Frustrating spins 1/2 and 1 on a sawtooth ring of 5 triangles

Sites 1, 5, 9 have spin s = 1/2; sites 2, 3, 4, 6, 7, 8, 10 have spin s = 1. H = Σ J Sᵢ·Sⱼ over 15 bonds:
J = 1 on 1–3, 1–10, 2–3, 3–4, 3–5, 5–7, 6–7, 7–8, 7–9, 9–10
J = x on 1–2, 1–9, 4–5, 5–6, 8–9
As x rises from 0, bound the first point x* at which the ground state's total spin changes.

Bounds are rounded outwards (lower ones down, upper ones up), and the intercepts and slopes of the states' lines are rounded up. Percentages come from the printed bounds.

Write H = A + xB. For x ≤ 0, Lieb–Mattis applies to the sublattices {1,2,4,5,6,8,9} and {3,7,10}, of spins 3×1/2 + 4×1 = 11/2 and 3×1 = 3, so S = 5/2. Let E be the lowest energy with S = 5/2, and F that of the other 8 sectors. Certified diagonalization (0.5 s) gives, at x = 0:
S | multiplets | energy ≥ | slope ⟨B⟩ ≤
1/2 | 450 | −8.847 | 1.076
3/2 | 708 | −9.151 | 1.506
5/2 | 707 | −9.443 | 1.934
7/2 | 525 | −8.673 | 1.918
9/2 | 300 | −7.178 | 2.052
11/2 | 131 | −4.363 | 2.089
The 3 sectors left out have energy ≥ −1.211.

Split B into solvable pieces, with S(…) summing spins:
  0.5 S₁·S(2,9) ≥ −0.5×(1/2)×(3/2 + 1) = −0.625; likewise S₉·S(1,8)
  S₅·S(4,6) ≥ −(1/2)×(2 + 1) = −1.5
  0.5 S₁·S₂ ≥ −0.5×(1/2)×(1 + 1) = −0.5; likewise S₈·S₉
Pairs in several pieces get their full J: 2×0.5 = 1 on 1–2, 1–9 (and pairs equivalent by symmetry). So B ≥ −2×0.625 − 1.5 − 2×0.5 = −3.75. By Weyl, F ≥ −9.151 − 3.75x while E's state at x = 0 gives E ≤ −9.442 + 1.934x, so x* ≥ 0.291/5.684 ≥ 0.0511.

E and F are concave, so they lie above their chords and below their states' lines ⟨A⟩ + x⟨B⟩. The spin holds while one of E's lines is under F's chords, and has changed once one of F's lines is under E's chords. A coarse scan first finds the spin changed at x = 1, so start there.
x = 1: E ≥ −8.146 with line −8.07 − 0.074x, and F ≥ −8.764 (S = 3/2) with line −6.894 − 1.868x.
  −9.442 + 1.934x minus F's chord is −0.291 at 0 and 1.256 at 1, so x* ≥ 1×0.291/1.547 ≥ 0.18.
  −6.894 − 1.868x minus E's chord is 2.549 at 0 and −0.616 at 1, so x* ≤ 1×2.549/3.165 ≤ 0.81.
x = 0.5: E ≥ −8.559 with line −9.308 + 1.5x, and F ≥ −8.483 (S = 3/2) with line −9.022 + 1.081x.
  [0, 0.5] is safe: at worst, at 0.5, −8.558 < −8.483.
  −9.308 + 1.5x minus F's chord is −0.075 at 0.5 and 0.956 at 1, so x* ≥ 0.5 + 0.5×0.075/1.031 ≥ 0.53.
  −6.894 − 1.868x minus E's chord is 0.731 at 0.5 and −0.616 at 1, so x* ≤ 0.5 + 0.5×0.731/1.347 ≤ 0.78.
x = 0.7: E ≥ −8.301 with line −9.028 + 1.041x, and F ≥ −8.343 (S = 3/2) with line −7.652 − 0.984x.
  −9.308 + 1.5x minus F's chord is −0.075 at 0.5 and 0.085 at 0.7, so x* ≥ 0.5 + 0.2×0.075/0.16 ≥ 0.593.
  −7.652 − 0.984x minus E's chord is 0.415 at 0.5 and −0.0398 at 0.7, so x* ≤ 0.5 + 0.2×0.415/0.4548 ≤ 0.683.
x = 0.65: E ≥ −8.356 with line −9.122 + 1.18x, and F ≥ −8.341 (S = 3/2) with line −8.853 + 0.789x.
  [0.5, 0.65] is safe: at worst, at 0.65, −8.355 < −8.341.
  −9.122 + 1.18x minus F's chord is −0.014 at 0.65 and 0.047 at 0.7, so x* ≥ 0.65 + 0.05×0.014/0.061 ≥ 0.661.
  −7.652 − 0.984x minus E's chord is 0.0644 at 0.65 and −0.0398 at 0.7, so x* ≤ 0.65 + 0.05×0.0644/0.1042 ≤ 0.681.
x = 0.67: E ≥ −8.3328 with line −9.0869 + 1.1258x, and F ≥ −8.3258 (S = 1/2) with line −8.4722 + 0.2187x.
  [0.65, 0.67] is safe: at worst, at 0.67, −8.332 < −8.326.
  −9.0869 + 1.1258x minus F's chord is −0.006814 at 0.67 and 0.04416 at 0.7, so x* ≥ 0.67 + 0.03×0.006814/0.050974 ≥ 0.6740.
  −8.4722 + 0.2187x minus E's chord is 0.007129 at 0.67 and −0.01811 at 0.7, so x* ≤ 0.67 + 0.03×0.007129/0.025239 ≤ 0.6785.
x = 0.68: E ≥ −8.3217 with line −9.0681 + 1.0979x, and F ≥ −8.3237 (S = 1/2) with line −8.4497 + 0.1854x.
  −9.0681 + 1.0979x minus F's chord is −0.006707 at 0.67 and 0.002172 at 0.68, so x* ≥ 0.67 + 0.01×0.006707/0.008879 ≥ 0.6775.
  −8.4497 + 0.1854x minus E's chord is 0.007318 at 0.67 and −0.001928 at 0.68, so x* ≤ 0.67 + 0.01×0.007318/0.009246 ≤ 0.6780.

So 0.6775 ≤ x* ≤ 0.6780. The width is 0.074% of the lower end, and Weyl's bound reached 7.5% of that end. To first order in x, S = 3/2 would cross at (−9.151 + 9.443)/(1.934 − 1.506) ≈ 0.682. Classical spins start to cant near 0.667. Further diagonalization finds a ground state with S = 1/2 at x = 0.68; S = 3/2 at x = 1, 1.5, 2, 3, 5 and 10.